Partition function of an Ising antiferromagnet on a sawtooth ring of 6 triangles

Spins σ = ±1 on sites a to l have H = −ΣJσσ′ over 18 bonds.
J = −1: ab, ac, ak, al, bc, cd, ce, de, ef, eg, fg, gh, gi, hi, ij, ik, jk, kl
Bound ln Z at kT = 2.

Bounds are rounded outwards (lower ones down, upper ones up), and the gaps between them come from the printed numbers.

As a trial state, keep only the tree ac, al, bc, ce, de, eg, fg, gi, hi, ij, ik. Correlations multiply along it, with t = tanh(1/2) = 0.4621, so the other bonds' J⟨σσ⟩ are: ab via c, −t²; ak via cegi, t⁵; cd via e, −t²; ef via g, −t²; gh via i, −t²; jk via i, −t²; kl via igeca, −t⁶. Gibbs–Bogoliubov adds (−5t² + t⁵ − t⁶)/T to 12 ln 2 + 11 ln cosh(1/2), so ln Z ≥ 9.110. Retuning the tree's correlations gives 9.261, with ij moving most, to −0.32.

If a random tree contains each bond with probability ρ, then H is the mean of tree models with couplings J/ρ, and convexity bounds ln Z from above. With the two trees
ab, al, bc, cd, de, ef, fg, gh, hi, ik, jk
ac, ak, bc, ce, de, eg, fg, gh, gi, ij, kl
equally likely, ln Z ≤ 12 ln 2 + 7 ln cosh(1) + 4 ln cosh(1/2) ≤ 11.835. Over all 2,916 spanning trees, ρ is the effective resistance: 5/9 on ac, ak, ce, eg, gi, ik; 23/36 on ab, al, bc, cd, de, ef, fg, gh, hi, ij, jk, kl. That gives 11.659.

Any n sites can hold Σρ ≤ n − 1, and within that limit the best ρ evens out |J|/ρ. The densest part is the whole graph, with Σ|J| = 18 for eleven tree bonds. So ln Z ≤ 12 ln 2 + 11 ln cosh(9/11) ≤ 11.650, whatever the signs.

Splitting Z by the relative signs of some spins merges them into one, which feels the sum of their fields. Each line bounds one branch's ln Z with its own best ρ, after any constant ΣJσσ′/T among the merged spins.
a = b: field −2c − k − l; −1/2 + 11 ln 2 + ln cosh(1) + 9 ln cosh(5/6) ≤ 10.3772
a = −b: field −k − l; 1/2 + 11 ln 2 + 10 ln cosh(3/4) ≤ 10.7073
a = b = l: field −2c − 2k; −1 + 10 ln 2 + 2 ln cosh(1) + 7 ln cosh(6/7) ≤ 9.1062
a = b = −l: field −2c; 10 ln 2 + ln cosh(1) + 8 ln cosh(3/4) ≤ 9.4314
a = −b = l: field −2k; 10 ln 2 + ln cosh(1) + 8 ln cosh(3/4) ≤ 9.4314
a = −b = −l: field 0; 1 + 10 ln 2 + 8 ln cosh(3/4) ≤ 9.9977
a = b = l = c: field −d − e − 2k; −2 + 9 ln 2 + ln cosh(1) + 7 ln cosh(6/7) ≤ 6.9793
a = b = l = −c: field d + e − 2k; 9 ln 2 + ln cosh(1) + 7 ln cosh(6/7) ≤ 8.9793
a = b = −l = c: field −d − e; −1 + 9 ln 2 + 8 ln cosh(3/4) ≤ 7.3045
a = b = −l = −c: field d + e; 1 + 9 ln 2 + 8 ln cosh(3/4) ≤ 9.3045
a = −b = l = c: field −d − e − 2k; 9 ln 2 + ln cosh(1) + 7 ln cosh(6/7) ≤ 8.9793
a = −b = l = −c: field d + e − 2k; 9 ln 2 + ln cosh(1) + 7 ln cosh(6/7) ≤ 8.9793
a = −b = −l = c: field −d − e; 1 + 9 ln 2 + 8 ln cosh(3/4) ≤ 9.3045
a = −b = −l = −c: field d + e; 1 + 9 ln 2 + 8 ln cosh(3/4) ≤ 9.3045
The table sums Z over these branches and those of further splits, giving each its own retuned tree for the lower bound. The spins are picked greedily for the upper bound, in an untimed search. Gaps are relative to ln Z − 12 ln 2, which by enumeration is 1.539.
spins merged | ln Z ≥ | ln Z ≤ | gap | time
ab | 9.382 | 11.249 | 121% | 0.1 s
abl | 9.484 | 10.932 | 94% | 0.2 s
ablc | 9.473 | 10.991 | 99% | 0.3 s
ablcd | 9.576 | 10.674 | 71% | 0.5 s
ablcde | 9.570 | 10.735 | 76% | 0.9 s
ablcdef | 9.673 | 10.417 | 48% | 2 s
ablcdefi | 9.715 | 10.397 | 44% | 3 s

Of six rings of 3 bonds, all are frustrated. Enumeration gives the levels −6 (×730), −2 (×1452), 2 (×1230), 6 (×520), … and ln Z = 9.857. Bethe's choice ρ = 1 gives 10.480, which the bounds already show to be too high. At other temperatures, without branching, ln Z is bounded as follows.
T | tree ≥ | exact | reweighted ≤
8 | 8.39 | 8.45 | 8.55
4 | 8.59 | 8.79 | 9.22
1 | 11.20 | 12.63 | 19.11
1/2 | 16.85 | 18.59 | 36.71